A lower bound worked in full for H₂BS⁻, (4e, 4o)

The model geometry is planar C2v, with these bond lengths in Å: B–S 1.74; each B–H 1.24. Angle: H1–B–H2 113°. H is the Coulomb Hamiltonian of 4 electrons in the 4 natural orbitals of a ¹A₁ CASSCF/cc-pVDZ solution, with 10 inner orbitals (6 a₁, 1 b₁, 3 b₂) kept full.

Orbitals (C2v labels; main atomic weights):
1 (a₁): σ(B–S); S 3p 68%, B 2p 16%
2 (b₁): π(B–S); S 3p 76%, B 2p 23%
3 (b₁): π*(B–S); B 2p 61%, S 3p 21%, non-valence 18%
4 (a₁): σ*(B–S); S 3p 27%, B 2p 20%, B 2s 18%, non-valence 25%

With E_pq = Σ_σ a†_pσ a_qσ, and leaving out the constant energy of the nuclei and inner orbitals, H = Σ h_pq E_pq + ½ Σ (pq|rs)(E_pq E_rs − δ_qr E_ps). The integrals below, rounded to whole millihartrees (mEh), define this finite model, whose lower bounds say nothing about the continuum. Those not related to them by permutation symmetry are zero.
h₁₁ = −1460, h₂₂ = −1263, h₃₃ = −912, h₄₄ = −828, h₁₄ = −11, h₂₃ = 87
(11|11) = 471, (22|22) = 396, (33|33) = 401, (44|44) = 483, (11|22) = 386, (11|33) = 395, (11|44) = 463, (22|33) = 369, (22|44) = 393, (33|44) = 406
(12|12) = 26, (13|13) = 47, (14|14) = 109, (23|23) = 88, (24|24) = 29, (34|34) = 25
(11|14) = −4, (11|23) = −21, (12|13) = 3, (12|24) = −1, (12|34) = −16, (13|24) = 4, (13|34) = −17, (14|22) = 6, (14|23) = −70, (14|33) = −24, (14|44) = −21, (22|23) = −37, (23|33) = −1, (23|44) = −11, (24|34) = −3

Enclose its lowest singlet energy E by a trial state and a certificate short enough to check.

Energy bounds are rounded outwards (lower ones down, upper ones up), and floors on eigenvalues and the certificate's constant are rounded down. Gaps come from the printed energies.

The determinant Φ with occupations |2200⟩ has E₀ = 2h₁₁ + 2h₂₂ + (11|11) + (22|22) + 4(11|22) − 2(12|12) = −3087. These orthogonal functions have its spin:
E₃₂E₄₁Φ, with squared norm 4 and coupling to Φ −2(13|24) + 4(14|23) = −288
E₃₂²Φ/2, with coupling to Φ (23|23) = 88, lies −2h₂₂ + 2h₃₃ − (22|22) + (33|33) − 4(11|22) + 4(11|33) + 2(12|12) − 2(13|13) = 701 above it
E₄₁²Φ/2, with coupling to Φ (14|14) = 109
E₃₁²Φ/2, with coupling to Φ (13|13) = 47
E₄₂²Φ/2, with coupling to Φ (24|24) = 29
On Φ and these, H − E₀ has the lower triangle [0; −288, 4678; 88, −248, 701; 109, −248, 0, 1298; 47, 24, 26, 25, 834; 29, 24, 25, 26, 0, 1099]. The coefficients 1, 0.05, −0.1, −0.07, −0.05, −0.02 give E ≤ −3087 − 35.2744/1.0278 ≤ −3121.32. Full CI, which is numerically exact, gives E ≤ −3122.038, so the correlation energy E₀ − E is 35.038 mEh.

On 4 electrons, H is a sum over pairs of K = (h + h′)/3 + v, where h and h′ act on the pair's two electrons and v is their repulsion. A singlet has on average 3 singlet and 3 triplet pairs. Each costs at least K's lowest eigenvalue for its spin (the D condition). The normalized pair 11 has 2×(−1460)/3 + 471 = −502.3, and 12 has (−1460 − 1263)/3 + 386 ± 26. Here are K's blocks, as rounded lower triangles, each with a floor on its eigenvalues that was proved by exact elimination.
Singlet 11, 14, 22, 23, 33, 44: [−502.3; −10.8, −190.7; 26.0, −1.4, −446.0; 4.2, −12.0, −11.3, −268.0; 47.0, −24.0, 88.0, 39.6, −207.0; 109.0, −34.9, 29.0, −4.2, 25.0, −69.0] ≥ −534.2
Singlet 12, 13, 24, 34: [−495.7; 11.0, −348.7; 1.3, −86.0, −275.0; −66.0, −44.7, 15.0, −149.0] ≥ −508.1
Triplet 12, 13, 24, 34: [−547.7; 5.0, −442.7; −3.3, 54.0, −333.0; 74.0, 10.7, 21.0, −199.0] ≥ −563.2
Triplet 14, 23: [−408.7; −20.0, −444.0] ≥ −453.1
So E ≥ −3×534.2 − 3×563.2 = −3292.2, a gap of 486% of the correlation energy.

Holes give the Q condition. The full shell has the Fock elements F₁₁ = −1460 + 471 + 2×386 − 26 + 2×395 − 47 + 2×463 − 109 = 1317, F₂₂ = −1263 + 396 + 2×386 − 26 + 2×369 − 88 + 2×393 − 29 = 1286, F₃₃ = −912 + 401 + 2×395 − 47 + 2×369 − 88 + 2×406 − 25 = 1669, F₄₄ = −828 + 483 + 2×463 − 109 + 2×393 − 29 + 2×406 − 25 = 2016, F₁₄ = −54 and F₂₃ = −15, and the energy tr(h + F) = 1825. Its 4 holes have −F for h and the same repulsion, and form 3 singlet and 3 triplet pairs.
Singlet 11, 14, 22, 23, 33, 44: [−407.0; 19.8, −539.0; 26.0, −1.4, −461.3; 4.2, −12.0, −45.3, −528.0; 47.0, −24.0, 88.0, 5.7, −711.7; 109.0, −4.2, 29.0, −4.2, 25.0, −861.0] ≥ −887.8
Singlet 12, 13, 24, 34: [−455.7; −13.0, −553.3; 23.0, −86.0, −678.7; −66.0, −23.0, −9.0, −797.3] ≥ −813.7
Triplet 12, 13, 24, 34: [−507.7; −19.0, −647.3; −25.0, 54.0, −736.7; 74.0, −11.0, −3.0, −847.3] ≥ −863.2
Triplet 14, 23: [−757.0; −20.0, −704.0] ≥ −763.8
So E ≥ 1825 − 3×887.8 − 3×863.2 = −3428.0, a gap of 873%.

Subtracting squares first does better. Let γ_pq = ⟨E_pq⟩ and Γ_pq,rs = Σ_στ ⟨a†_pσ a†_qτ a_sτ a_rσ⟩ = Γ_qp,sr = Γ_rs,pq in a real state, so that ⟨H⟩ = Σ h_pq γ_pq + ½ Σ (pr|qs) Γ_pq,rs. ‖B‖² is ⟨B†B⟩ summed over any spin components, and P†_pq = a†_p↑a†_q↓ + a†_q↑a†_p↓ (one term if p = q).
s₁ = ‖E₁₄ − 0.58E₂₃ − 0.17E₃₂ + 0.15E₄₁‖² = 0.0225γ₁₁ + 0.0289γ₂₂ + 0.3364γ₃₃ + γ₄₄ + 1.0225Γ₁₄,₄₁ + 0.3653Γ₂₃,₃₂ + 0.3Γ₁₁,₄₄ − 0.514Γ₁₂,₄₃ − 1.211Γ₁₃,₄₂ + 0.1972Γ₂₂,₃₃
s₂ = ‖E₁₂ − 0.64E₄₃ − 0.27E₂₁‖² = 0.0729γ₁₁ + γ₂₂ + 0.4096γ₃₃ + 1.0729Γ₁₂,₂₁ + 0.4096Γ₃₄,₄₃ − 0.54Γ₁₁,₂₂ − 1.28Γ₁₃,₂₄ + 0.3456Γ₁₄,₂₃
s₃ = ‖P†₁₁ + 0.9P†₂₂ + 0.17P†₃₃ + 0.12P†₄₄‖² = 1.8533 − γ₁₁ − 0.81γ₂₂ − 0.0289γ₃₃ − 0.0144γ₄₄ + 0.5Γ₁₁,₁₁ + 0.405Γ₂₂,₂₂ + 0.01445Γ₃₃,₃₃ + 0.0072Γ₄₄,₄₄ + 0.9Γ₁₁,₂₂ + 0.17Γ₁₁,₃₃ + 0.12Γ₁₁,₄₄ + 0.153Γ₂₂,₃₃ + 0.108Γ₂₂,₄₄ + 0.0204Γ₃₃,₄₄
s₄ = ‖P†₂₂ − 0.9P†₁₁ + 0.05P†₃₃ − 0.05P†₄₄‖² = 1.815 − 0.81γ₁₁ − γ₂₂ − 0.0025γ₃₃ − 0.0025γ₄₄ + 0.405Γ₁₁,₁₁ + 0.5Γ₂₂,₂₂ + 0.00125Γ₃₃,₃₃ + 0.00125Γ₄₄,₄₄ − 0.9Γ₁₁,₂₂ − 0.045Γ₁₁,₃₃ + 0.045Γ₁₁,₄₄ + 0.05Γ₂₂,₃₃ − 0.05Γ₂₂,₄₄ − 0.0025Γ₃₃,₄₄
s₅ = ‖E₁₃ + 0.35E₂₄ + 0.09E₃₁ + 0.07E₄₂‖² = 0.0081γ₁₁ + 0.0049γ₂₂ + γ₃₃ + 0.1225γ₄₄ + 1.0081Γ₁₃,₃₁ + 0.1274Γ₂₄,₄₂ + 0.18Γ₁₁,₃₃ + 0.203Γ₁₂,₃₄ + 0.7126Γ₁₄,₃₂ + 0.049Γ₂₂,₄₄
s₆ = ‖P†₁₄ − 0.71P†₁₁ − 0.39P†₂₂ − 0.18P†₂₃‖² = 2.721 − 1.5041γ₁₁ − 0.1845γ₂₂ − 0.0324γ₃₃ − γ₄₄ + 1.42γ₁₄ − 0.1404γ₂₃ + 0.25205Γ₁₁,₁₁ + Γ₁₄,₁₄ + Γ₁₄,₄₁ + 0.07605Γ₂₂,₂₂ + 0.0324Γ₂₃,₂₃ + 0.0324Γ₂₃,₃₂ − 1.42Γ₁₁,₁₄ + 0.2769Γ₁₁,₂₂ + 0.2556Γ₁₁,₂₃ − 0.78Γ₁₄,₂₂ − 0.36Γ₁₄,₂₃ − 0.36Γ₁₄,₃₂ + 0.1404Γ₂₂,₂₃
s₇ = ‖P†₂₂ − 0.86P†₂₃ + 0.19P†₁₄ − 0.07P†₁₁‖² = 2.5563 − 0.041γ₁₁ − 1.7396γ₂₂ − 0.7396γ₃₃ − 0.0361γ₄₄ + 0.0266γ₁₄ + 1.72γ₂₃ + 0.00245Γ₁₁,₁₁ + 0.0361Γ₁₄,₁₄ + 0.0361Γ₁₄,₄₁ + 0.5Γ₂₂,₂₂ + 0.7396Γ₂₃,₂₃ + 0.7396Γ₂₃,₃₂ − 0.0266Γ₁₁,₁₄ − 0.07Γ₁₁,₂₂ + 0.1204Γ₁₁,₂₃ + 0.38Γ₁₄,₂₂ − 0.3268Γ₁₄,₂₃ − 0.3268Γ₁₄,₃₂ − 1.72Γ₂₂,₂₃
s₈ = ‖E₂₃ + 0.6E₁₄ − 0.06E₄₁ + 0.04E₃₂‖² = 0.0036γ₁₁ + 0.0016γ₂₂ + γ₃₃ + 0.36γ₄₄ + 0.3636Γ₁₄,₄₁ + 1.0016Γ₂₃,₃₂ − 0.072Γ₁₁,₄₄ − 0.072Γ₁₂,₄₃ + 1.1952Γ₁₃,₄₂ + 0.08Γ₂₂,₃₃
s₉ = ‖E₂₄ − 0.4E₂₁‖² = 0.16γ₁₁ + γ₄₄ − 0.8γ₁₄ + 0.16Γ₁₂,₂₁ + Γ₂₄,₄₂ − 0.8Γ₁₂,₂₄
s₁₀ = ‖E₂₄ − 0.35E₁₃ + 0.03E₃₁ + 0.02E₄₂‖² = 0.0009γ₁₁ + 0.0004γ₂₂ + 0.1225γ₃₃ + γ₄₄ + 0.1234Γ₁₃,₃₁ + 1.0004Γ₂₄,₄₂ − 0.021Γ₁₁,₃₃ + 0.046Γ₁₂,₃₄ − 0.6988Γ₁₄,₃₂ + 0.04Γ₂₂,₄₄

In ⟨H⟩ − 233.4s₁ − 98.7s₂ − 107s₃ − 22s₄ − 95s₅ − 6s₆ − 16s₇ − 39.6s₈ − 9.2s₉ − 11s₁₀, these coefficients change:
constant: −1.8533×107 − 1.815×22 − 2.721×6 − 2.5563×16 ≥ −295.46
γ₁₁: −1460 − 0.0225×233.4 − 0.0729×98.7 + 107 + 0.81×22 − 0.0081×95 + 1.5041×6 + 0.041×16 − 0.0036×39.6 − 0.16×9.2 − 0.0009×11 ≈ −1340.34
γ₂₂: −1263 − 0.0289×233.4 − 98.7 + 0.81×107 + 22 − 0.0049×95 + 0.1845×6 + 1.7396×16 − 0.0016×39.6 − 0.0004×11 ≈ −1231.37
γ₃₃: −912 − 0.3364×233.4 − 0.4096×98.7 + 0.0289×107 + 0.0025×22 − 95 + 0.0324×6 + 0.7396×16 − 39.6 − 0.1225×11 ≈ −1151.72
γ₄₄: −828 − 233.4 + 0.0144×107 + 0.0025×22 − 0.1225×95 + 6 + 0.0361×16 − 0.36×39.6 − 9.2 − 11 ≈ −1099.32
γ₁₄: −22 − 1.42×6 − 0.0266×16 + 0.8×9.2 ≈ −23.59
γ₂₃: 174 + 0.1404×6 − 1.72×16 ≈ 147.32
Γ₁₁,₁₁: 235.5 − 0.5×107 − 0.405×22 − 0.25205×6 − 0.00245×16 ≈ 171.54
Γ₁₂,₂₁: 26 − 1.0729×98.7 − 0.16×9.2 ≈ −81.37
Γ₁₃,₃₁: 47 − 1.0081×95 − 0.1234×11 ≈ −50.13
Γ₁₄,₁₄: 463 − 6 − 0.0361×16 ≈ 456.42
Γ₁₄,₄₁: 109 − 1.0225×233.4 − 6 − 0.0361×16 − 0.3636×39.6 ≈ −150.63
Γ₂₂,₂₂: 198 − 0.405×107 − 0.5×22 − 0.07605×6 − 0.5×16 ≈ 135.21
Γ₂₃,₂₃: 369 − 0.0324×6 − 0.7396×16 ≈ 356.97
Γ₂₃,₃₂: 88 − 0.3653×233.4 − 0.0324×6 − 0.7396×16 − 1.0016×39.6 ≈ −48.95
Γ₂₄,₄₂: 29 − 0.1274×95 − 9.2 − 1.0004×11 ≈ −3.31
Γ₃₃,₃₃: 200.5 − 0.01445×107 − 0.00125×22 ≈ 198.93
Γ₃₄,₄₃: 25 − 0.4096×98.7 ≈ −15.43
Γ₄₄,₄₄: 241.5 − 0.0072×107 − 0.00125×22 ≈ 240.7
Γ₁₁,₁₄: −8 + 1.42×6 + 0.0266×16 ≈ 0.95
Γ₁₁,₂₂: 26 + 0.54×98.7 − 0.9×107 + 0.9×22 − 0.2769×6 + 0.07×16 ≈ 2.26
Γ₁₁,₂₃: 6 − 0.2556×6 − 0.1204×16 = 2.54
Γ₁₁,₃₃: 47 − 0.17×107 + 0.045×22 − 0.18×95 + 0.021×11 ≈ 12.93
Γ₁₁,₄₄: 109 − 0.3×233.4 − 0.12×107 − 0.045×22 + 0.072×39.6 ≈ 28
Γ₁₂,₂₄: −2 + 0.8×9.2 = 5.36
Γ₁₂,₃₄: 8 − 0.203×95 − 0.046×11 ≈ −11.79
Γ₁₂,₄₃: −140 + 0.514×233.4 + 0.072×39.6 ≈ −17.18
Γ₁₃,₂₄: −32 + 1.28×98.7 ≈ 94.34
Γ₁₃,₄₂: −140 + 1.211×233.4 − 1.1952×39.6 ≈ 95.32
Γ₁₄,₂₂: −2 + 0.78×6 − 0.38×16 = −3.4
Γ₁₄,₂₃: −32 − 0.3456×98.7 + 0.36×6 + 0.3268×16 ≈ −58.72
Γ₁₄,₃₂: 8 − 0.7126×95 + 0.36×6 + 0.3268×16 + 0.6988×11 ≈ −44.62
Γ₂₂,₂₃: −74 − 0.1404×6 + 1.72×16 ≈ −47.32
Γ₂₂,₃₃: 88 − 0.1972×233.4 − 0.153×107 − 0.05×22 − 0.08×39.6 ≈ 21.33
Γ₂₂,₄₄: 29 − 0.108×107 + 0.05×22 − 0.049×95 − 0.04×11 ≈ 13.45
Γ₃₃,₄₄: 25 − 0.0204×107 + 0.0025×22 ≈ 22.87
Sharing each, unrounded, among its equal moments gives new integrals, and a new K.
Singlet 11, 14, 22, 23, 33, 44: [−550.48; −4.89, −507.43; 2.26, −2.40, −550.49; 1.80, −51.67, 1.26, −486.34; 12.93, −24.04, 21.33, 33.31, −369.96; 28.00, −35.26, 13.45, −4.24, 22.87, −251.48] ≥ −553.87
Singlet 12, 13, 24, 34: [−552.60; 6.55, −485.81; 4.75, 94.83, −387.20; −14.49, −44.93, 10.55, −359.77] ≥ −553.88
Triplet 12, 13, 24, 34: [−389.87; 0.55, −385.56; 0.61, −0.49, −380.59; 2.70, 10.93, 16.55, −328.92] ≥ −390.00
Triplet 14, 23: [−206.17; −7.05, −388.44] ≥ −388.72
So E ≥ −295.46 − 3×553.88 − 3×390.00 = −3127.10, a gap of 14%, and with the short trial state −3127.10 ≤ E ≤ −3121.32.

What each square buys, with the weights optimized afresh each time:
square | E ≥ with those up to it | E ≥ with all but it
s₁ | −3227.3 | −3212.1
s₂ | −3210.1 | −3213.5
s₃ | −3169.0 | −3194.6
s₄ | −3162.5 | −3150.4
s₅ | −3141.9 | −3151.5
s₆ | −3136.1 | −3131.4
s₇ | −3132.5 | −3134.3
s₈ | −3130.4 | −3132.5
s₉ | −3126.9 | −3129.2
s₁₀ | −3126.5 | −3126.9

A semidefinite program over all squares of aa, a†a† and a†a (DQG) certifies −3122.865 (a gap of 2.4%, in 0.07 s). Adding T1 and T2′, the sums of two squares of cubic operators whose three-electron terms cancel, gives −3122.050 (a gap of 0.034%, in 0.2 s).